Onsager's lower bound for Th⁶⁸⁺

Th⁶⁸⁺ (titanium-like thorium) has 22 electrons and a fixed nucleus, with H = Σᵢ(−½∇ᵢ² − 90/rᵢ) + W (continuum, nonrelativistic, atomic units), where W sums 1/rᵢⱼ over 231 pairs. Bound its lowest energy E by replacing W with a one-electron potential.

Bounds are rounded outwards (lower ones down, upper ones up). Gaps and percentages come from the printed numbers.

The Hartree–Fock determinant [Ar] 3d⁴ ⁵D gives E ≤ −19455. Its repulsion, 2043, is a spherical Hartree energy of 2272 less X = 229 for exchange and self-interaction. Dropping W leaves hydrogenic shells with 2, 8 and 12 electrons, so E ≥ −90²(2/2 + 8/8 + 12/18) = −21600.

Smear each electron into a unit cloud ∝ exp(−|x − xᵢ|²/s²). By Newton's theorem two clouds repel by at most 1/rᵢⱼ, and the 22 clouds minus any screening charge σ have positive Coulomb energy, a square that we drop. If σ is a sum of Gaussians with charges q and radii a,

W ≥ Σᵢu(rᵢ) − D,  u(r) = Σq erf(r/√(a² + s²))/r − 1/(√(2π)s),  D = ΣΣqq′/√(π(a² + a′²)).

The electrons are now independent, so E is at least the sum of the 22 lowest levels of −½∇² − 90/r + u, less D. One Gaussian, with q = 20.2, a = 0.082 and s = 0.031, makes u = 20.2 erf(r/√0.007685)/r − 1/(0.031√(2π)) and D = 20.2²/(0.082√(2π)) ≤ 1985.18. Sturm counts bound the levels from below, per electron: 1s² −3806.91, 2s² −810.87, 2p⁶ −799.62, 3s² −328.10, 3p⁶ −320.39, 3d⁴ −302.52, so E ≥ −17821.90 − 1985.18 ≥ −19808.

Mean radii run from 0.017 to 0.17, so let each electron take, at each r, the allowed s that makes u largest. Each row refits the parameters (the first four rows start from the later ones), and its gap is measured from −19455.

Gaussians in σ | total charge | allowed widths | E ≥ | gap | gap/X | seconds
1 | 20.2 | 0.031 | −19808 | 353 | 1.54 | 0.7
3 | 22.1 | 0.028 | −19767 | 312 | 1.36 | 0.6
3 | 22.14 | 0.019, 0.05 | −19696 | 241 | 1.05 | 0.7
3 | 21.9 | 0.015, 0.027, 0.056 | −19679 | 224 | 0.978 | 0.6
1 | 19.3 | all | −19740 | 285 | 1.24 | 0.5
2 | 21.7 | all | −19665 | 210 | 0.917 | 0.6
3 | 22 | all | −19661 | 206 | 0.900 | 2

Of the first row's gap, more Gaussians alone remove 12%, free widths alone 19%, and both 42%.

With the single width 0.028, (q, a) = (1.2, 0.03), (6.6, 0.049), (14.3, 0.13) gives D ≤ 2068.58 and, per electron, the lower bounds 1s² −3785.63, 2s² −807.81, 2p⁶ −793.50, 3s² −323.89, 3p⁶ −316.43, 3d⁴ −301.04, so E ≥ −17698.40 − 2068.58 ≥ −19767.

The last row's (q, a) = (1.8, 0.017), (7, 0.049), (13.2, 0.14) gives D ≤ 2138.64 (the unrounded sum of self-energies near 76.0, 399, 497 and cross terms near 274, 190, 703). At a few radii, with one term for each Gaussian and the smeared electron's self-energy last, adding the terms as rounded:

r | best s | u(r) | screened charge 90 − ru
0.01 | 0.012 | 91 + 155 + 106 − 33 = 319 | 86.8
0.02 | 0.014 | 72 + 147 + 105 − 28 = 296 | 84.1
0.05 | 0.024 | 35.4 + 112.7 + 100.7 − 16.6 = 232.2 | 78.4
0.1 | 0.041 | 18.0 + 68.1 + 88.1 − 9.7 = 164.5 | 73.6
0.2 | 0.077 | 9.0 + 34.9 + 60.9 − 5.2 = 99.6 | 70.1

Its lowest levels, beside those of the bare nucleus:

subshell | electrons | −90²/2n² | level ≥ | running sum
1s | 2 | −4050 | −3747.50 | −7495.00
2s | 2 | −1013 | −803.41 | −9101.82
2p | 6 | −1013 | −786.43 | −13820.40
3s | 2 | −450 | −318.86 | −14458.12
3p | 6 | −450 | −311.49 | −16327.06
3d | 4 | −450 | −298.70 | −17521.86

So E ≥ −17521.86 − 2138.64 ≥ −19661, and the gap of 206 is 1.1% of the upper bound's size and 10% of the repulsion. Deleting each Gaussian in turn, without refitting, costs 69, 408 and 498.

Evaluating each step in the determinant splits the gap (uncertified):

source | first row | last row
smearing | 178.7 | 93.2
square: clouds about their spherical mean | 133.2 | 111.0
square: that mean minus σ | 36.5 | 0.2
the rest: orbital relaxation, mesh and rounding | 4.6 | 1.6

The hole energy, u minus the potential of σ, stands in for exchange. Per electron:

orbital | ⟨r⟩ | s there | exchange | hole energy | ratio
1s | 0.017 | 0.013 | −31.6 | −47.5 | 1.5
2s | 0.070 | 0.030 | −12.3 | −21.7 | 1.8
2p | 0.059 | 0.027 | −12.3 | −24.5 | 2.0
3s | 0.17 | 0.066 | −5.72 | −10.7 | 1.9
3p | 0.16 | 0.062 | −5.39 | −11.5 | 2.1
3d | 0.14 | 0.055 | −5.99 | −12.2 | 2.0

Summed over the determinant's electrons, hole energies overshoot exchange by 32, 92 and 71 in shells n = 1, 2 and 3. The gap is 70% of the 3d orbital's binding energy, 295.